Three charges, L = 1 with even parity: a lower bound from the local energy, built term by term

Particles 1, 2 and 3 move with masses 1, 2 and 0.5 and charges −1, −1 and 1.5, and their centre of mass is at rest. The distances of 1 and 2 from 3 are a and b, and from each other u. Throughout, ∇² stands for Σ∇ᵢ²/mᵢ and ∇f·∇g for Σ∇ᵢf·∇ᵢg/mᵢ, summed over the moving particles. E is the lowest level with orbital angular momentum 1 and even parity. In units with ħ = 1, in which the Coulomb energy of unit charges at unit distance is 1,
  H = −∇²/2 + V, with V = −3/(2a) − 3/(2b) + 1/u.
A large variational calculation gives E ≈ −0.135996 (computed), and the continuum for this symmetry starts at −0.1125 (the symmetry rules out s orbitals). The task is to prove a lower bound without a basis set.

The configurations are |a − b| ≤ u ≤ a + b. The cosines of the triangle's angles at 1, 2 and 3 are c₁ = (a² + u² − b²)/(2au), c₂ = (b² + u² − a²)/(2bu) and c = (a² + b² − u²)/(2ab). The Cartesian coordinates x₁, y₁, x₂, y₂ are measured from 3. The lowest state with angular momentum 0 about the z axis is unique and has no nodes beyond those that its symmetry forces, so it is χ times a function of a, b and u, where χ = x₁y₂ − y₁x₂. As ∇²χ = 0, ∇²(χf) = χΔf, where Δf = ∇²f + 2∇χ·∇f/χ. Then
  |∇a|² = 3, |∇b|² = 5/2, |∇u|² = 3/2, ∇a·∇b = 2c, ∇a·∇u = c₁, ∇b·∇u = c₂/2, Δa = 12/a, Δb = 10/b, Δu = 6/u.

The local energy of φ = χ exp(−S) is
  W = Hφ/φ = V + ΔS/2 − |∇S|²/2.
For any state ψ of this form, integration by parts gives ⟨ψ|H − W|ψ⟩ = ∫|∇ψ − ψ∇φ/φ|²/2 ≥ 0, so E ≥ inf W (Barta's inequality). Here S must be finite inside the region. It may have cusps, but no kink across a surface, which would add a delta function to W. W is concave in the coefficients of S, so optimizing them is a convex problem with one constraint for each configuration, and only a few constraints are active. Adding a multiple of f to S changes W at the rate Δf/2 − ∇S·∇f. It can raise the best bound by at most its coefficient times the sum of these rates, weighted by the active constraints' Lagrange multipliers. Limits are for ε → 0⁺. Where W diverges, the constraint is that its leading coefficient is not negative, and the rates are those of that coefficient. The rates use the printed coefficients. Multipliers and optimized values are only computed. The multipliers add up to 1, apart from those where W diverges, and negligible ones are left out. “Proved” means that W ≥ the bound, with its denominators cleared, was verified rigorously for all configurations by Bernstein subdivision. Proved bounds are rounded down, and the gaps and their percentages come from the bounds and E as printed.

Start with S = αa + βb + γu, for which
  W = 3(4α − 1)/(2a) + (10β − 3)/(2b) + (3γ + 1)/u − 3α²/2 − 5β²/4 − 3γ²/4 − 2αβc − αγc₁ − βγc₂/2.
With γ = 0, β = 0.3 and α = 0.25, E ≥ −0.36 is proved, which leaves a gap of 0.22 to the computed E.
At the optimum, the active constraints are:
  (1) a = 1/ε + 10, b = 10, u = 1/ε (particle 1 far away, in line on the same side of 3): W → −3α²/2 − 2αβ − αγ − 5β²/4 + βγ/2 − 3γ²/4 + β/2 − 3/20, multiplier 0.5
  (2) a = 10, b = 1/ε + 10, u = 1/ε (particle 2 far away, in line on the same side of 3): W → −3α²/2 − 2αβ + αγ − 5β²/4 − βγ/2 − 3γ²/4 + 3α/5 − 3/20, multiplier 0.5
  (3) a = 10 + ε, b = ε, u = 10 (particle 2 at 3, in line on the same side of 3): εW → 5β − 3/2, multiplier 0.2
  (4) a = ε, b = 10 + ε, u = 10 (particle 1 at 3, in line on the same side of 3): εW → 6α − 3/2, multiplier 0.18
Constraint (1) lies on a = 1/ε + ℓ, b = ℓ, u = 1/ε for some ℓ, where
  W → (10β − 3)/(2ℓ) − 3(α + 2β/3 + γ/3)²/2 − 7(β − γ)²/12.

Each new term comes from a scan of simple ones, with constants sized from the variational wave function. Every candidate in turn is added, with all the coefficients roughly optimized, and one is picked by how much of the gap it closes, with a penalty for a long Δf. The other candidates shown are sampled afterwards, favouring those that gain, but leaving out any that beat it or nearly tie. Pairs of the candidates shown are tried too, though some may be skipped. A pair is kept only if it looks clearly better than those tried that include the term picked and have no tiny coefficient. The search also tries dropping a term that it added earlier, or changing any constant in it. These tries are reported only when they are adopted.

Round 1. About 180 candidates are tried for a term δf, including these:
  f = (a − b)²/(10 + a + b), Δf = 24(a − b)/(a(10 + a + b)) − 20(a − b)/(b(10 + a + b)) + (11 − 8c)/(10 + a + b) − 12(a − b)²/(a(10 + a + b)²) − 10(a − b)²/(b(10 + a + b)²) − 2(a − b)/(10 + a + b)² + (11 + 8c)(a − b)²/(10 + a + b)³.
  f = u²/(10 + a + b), Δf = 15/(10 + a + b) − 12u²/(a(10 + a + b)²) − 10u²/(b(10 + a + b)²) − 2u(2c₁ + c₂)/(10 + a + b)² + u²(11 + 8c)/(10 + a + b)³.
  f = ab/(a + b), Δf = (10a⁴ + 9a³b + 10ab³ − 4abu² + 12b⁴)/(ab(a + b)³).
  f = ab/(a + b + u), Δf = (a³ − 3a²b + 19a²u − 6ab² − 16abu + 4au² + 2b³ + 22b²u + 4bu² − 4u³)/(2abu(a + b + u)).
  f = a(b − u)/(10 + b + u).
One more from the sample is left out, because its weighted sum of rates is unreliable.
With all the coefficients optimized again:
  f | rates at (1), (2), (3), (4) | weighted sum | best δ | bound
  (a − b)²/(10 + a + b) | 0.9, 1, −6.3, −7.5 | −1.7 | no gain (meaning under about 1% of what is left to gain)
  u²/(10 + a + b) | 1.9, 2.2, −1.3, −1.5 | 1.5 | no gain
  ab/(a + b) | −0.75, −0.75, 5, 6 | 1.3 | 0.072 | −0.282
  ab/(a + b + u) | −0.38, −0.38, 2.5, 3 | 0.66 | 0.17 | −0.269
  a(b − u)/(10 + b + u) | −0.15, 0, 3.8, 0 | 0.69 | no gain
Keep ab/(a + b + u), so that S = αa + βb + γu + δab/(a + b + u).
With δ = 0.17, γ = 0.13, β = 0.22 and α = 0.166, E ≥ −0.274 is proved, which leaves a gap of 0.14.
At the optimum, the active constraints are:
  (1) a = 2/ε, b = 1/ε, u = 1/ε (both far away, in line on the same side of 3): W → −3α²/2 − 2αβ − αγ − αδ − 5β²/4 + βγ/2 − 5βδ/4 − 3γ²/4 + γδ/4 − 5δ²/16, multiplier 1
  (2) a = 0.56ε, b = ε, u = 1.56ε (both at 3, in line on opposite sides of 3): εW → 75α/7 + 5β + 25γ/13 + 53735δ/21294 − 3863/1092, multiplier 0.12
  (3) a = 10 + ε, b = ε, u = 10 (particle 2 at 3, in line on the same side of 3): εW → 5β + 5δ/2 − 3/2, multiplier 0.086

Round 2. About 180 candidates are tried for a term ηf, including these:
  f = ln(3 + a + b − u), Δf = 12/(a(3 + a + b − u)) + 10/(b(3 + a + b − u)) − 6/(u(3 + a + b − u)) − (7 + 4c − 2c₁ − c₂)/(3 + a + b − u)².
  f = (b − u)²/(10 + a), Δf = 20(b − u)/(b(10 + a)) − 12(b − u)/(u(10 + a)) + 2(4 − c₂)/(10 + a) − 12(b − u)²/(a(10 + a)²) + 4(b − u)(c₁ − 2c)/(10 + a)² + 6(b − u)²/(10 + a)³.
  f = (a − b)²/(10 + a + b)², Δf = 24(a − b)/(a(10 + a + b)²) − 20(a − b)/(b(10 + a + b)²) + (11 − 8c)/(10 + a + b)² − 24(a − b)²/(a(10 + a + b)³) − 20(a − b)²/(b(10 + a + b)³) − 4(a − b)/(10 + a + b)³ + 3(11 + 8c)(a − b)²/(10 + a + b)⁴.
  f = (u − a)/(3 + b), Δf = −12/(a(3 + b)) + 6/(u(3 + b)) − 10(u − a)/(b(3 + b)²) + (4c − c₂)/(3 + b)² + 5(u − a)/(3 + b)³.
  f = 1/(10 + b + u), Δf = −10/(b(10 + b + u)²) − 6/(u(10 + b + u)²) + 2(4 + c₂)/(10 + b + u)³.
  f = au/(100 + a + b + u).
  f = 1/(20 + a + b), Δf = −12/(a(20 + a + b)²) − 10/(b(20 + a + b)²) + (11 + 8c)/(20 + a + b)³.
With all the coefficients optimized again:
  f | rates at (1), (2), (3) | weighted sum | best η | bound
  ln(3 + a + b − u) | 0, 4.6, 1.7 | 0.70 | 0.35 | −0.162
  (b − u)²/(10 + a) | 0, 0, −5 | −0.43 | no gain
  (a − b)²/(10 + a + b)² | 0, 0, −0.38 | −0.033 | no gain
  (u − a)/(3 + b) | 0, −2.9, 0 | −0.35 | −0.49 | −0.200
  1/(10 + b + u) | 0, −0.069, −0.013 | −0.0094 | −74 | −0.177
  au/(100 + a + b + u) | −0.10, 0, −0.035 | −0.10 | no gain
  1/(20 + a + b) | 0, −0.039, −0.0056 | −0.0052 | −59 | −0.151
Keep 1/(20 + a + b), so that S = αa + βb + γu + δab/(a + b + u) + η/(20 + a + b).
With η = −60, δ = 0.44, γ = 0.12, β = 0.095 and α = 0.03, E ≥ −0.1518 is proved, which leaves a gap of 0.016.
At the optimum, the active constraints are:
  (1) a = 8, b = 6, u = 10 (90° apart as seen from 3): multiplier 0.59
  (2) a = 20.5, b = 6, u = 17.3 (50° apart as seen from 3): multiplier 0.27
  (3) a = 6.7, b = 32.5, u = 25.8 (in line on the same side of 3): multiplier 0.14

Round 3. About 180 candidates are tried for a term ζf, including these:
  f = au/(10 + a + u), Δf = 6a/(u(10 + a + u)) + 12u/(a(10 + a + u)) + 2c₁/(10 + a + u) − a(9 + 2c₁)/(10 + a + u)² − 2u(9 + c₁)/(10 + a + u)² + au(9 + 4c₁)/(10 + a + u)³.
  f = (u − a)³/(3 + b)², Δf = −36(u − a)²/(a(3 + b)²) + 18(u − a)²/(u(3 + b)²) + 3(9 − 4c₁)(u − a)/(3 + b)² − 20(u − a)³/(b(3 + b)³) + 6(4c − c₂)(u − a)²/(3 + b)³ + 15(u − a)³/(3 + b)⁴.
  f = b²/(10 + b), Δf = 25/(10 + b) − 20b/(10 + b)² + 5b²/(10 + b)³.
  f = (b − u)²/(5 + a)², Δf = 20(b − u)/(b(5 + a)²) − 12(b − u)/(u(5 + a)²) + 2(4 − c₂)/(5 + a)² − 24(b − u)²/(a(5 + a)³) + 8(b − u)(c₁ − 2c)/(5 + a)³ + 18(b − u)²/(5 + a)⁴.
  f = u²/(5 + u), Δf = 15/(5 + u) − 12u/(5 + u)² + 3u²/(5 + u)³.
  f = 1/(10 + b + u).
With all the coefficients optimized again:
  f | rates at (1), (2), (3) | weighted sum | best ζ | bound
  au/(10 + a + u) | 0.030, −0.10, −0.044 | −0.015 | no gain
  (u − a)³/(3 + b)² | 0.17, −0.045, 0.76 | 0.19 | 0.0031 | −0.1507
  b²/(10 + b) | 0.162, 0.0527, −0.678 | 0.015 | 0.017 | −0.1508
  (b − u)²/(5 + a)² | 0.0071, 0.018, −0.091 | −0.0037 | no gain
  u²/(5 + u) | −0.012, 0.014, 0.14 | 0.016 | 0.36 | −0.1481
  1/(10 + b + u) | 0.000055, 0.00010, 0.00014 | 0.000079 | 10 | −0.1504
Keep u²/(5 + u), so that S = αa + βb + γu + δab/(a + b + u) + η/(20 + a + b) + ζu²/(5 + u).
With ζ = 0.36, η = −60, δ = 0.446, γ = −0.22, β = 0.092 and α = 0.028, E ≥ −0.1484 is proved, which leaves a gap of 0.012.

So far, S = 0.028a + 0.092b − 0.22u + 0.446ab/(a + b + u) − 60/(20 + a + b) + 0.36u²/(5 + u)
gives E ≥ −0.1484. The gap is 5.5% of the first one, and 53% of the binding energy. Optimized, all the terms give −0.1481, and leaving out one that was added earlier would give:
  without ab/(a + b + u): −0.36
  without 1/(20 + a + b): −0.224

The search went further. Those steps are left out, as each gained little or was not proved, but they did lead to a better bound. The best one proved is E ≥ −0.144, which leaves a gap of 0.0080, and comes from
  S = 0.0895a + 0.1345b − 0.272u + 0.237ab/(a + b + u) − 50/(20 + a + b) + 0.36u²/(5 + u) + 0.7u²/(10 + a + b)² + 0.2 ln(100 + b²) − 0.03(a − b)²/(5 + u).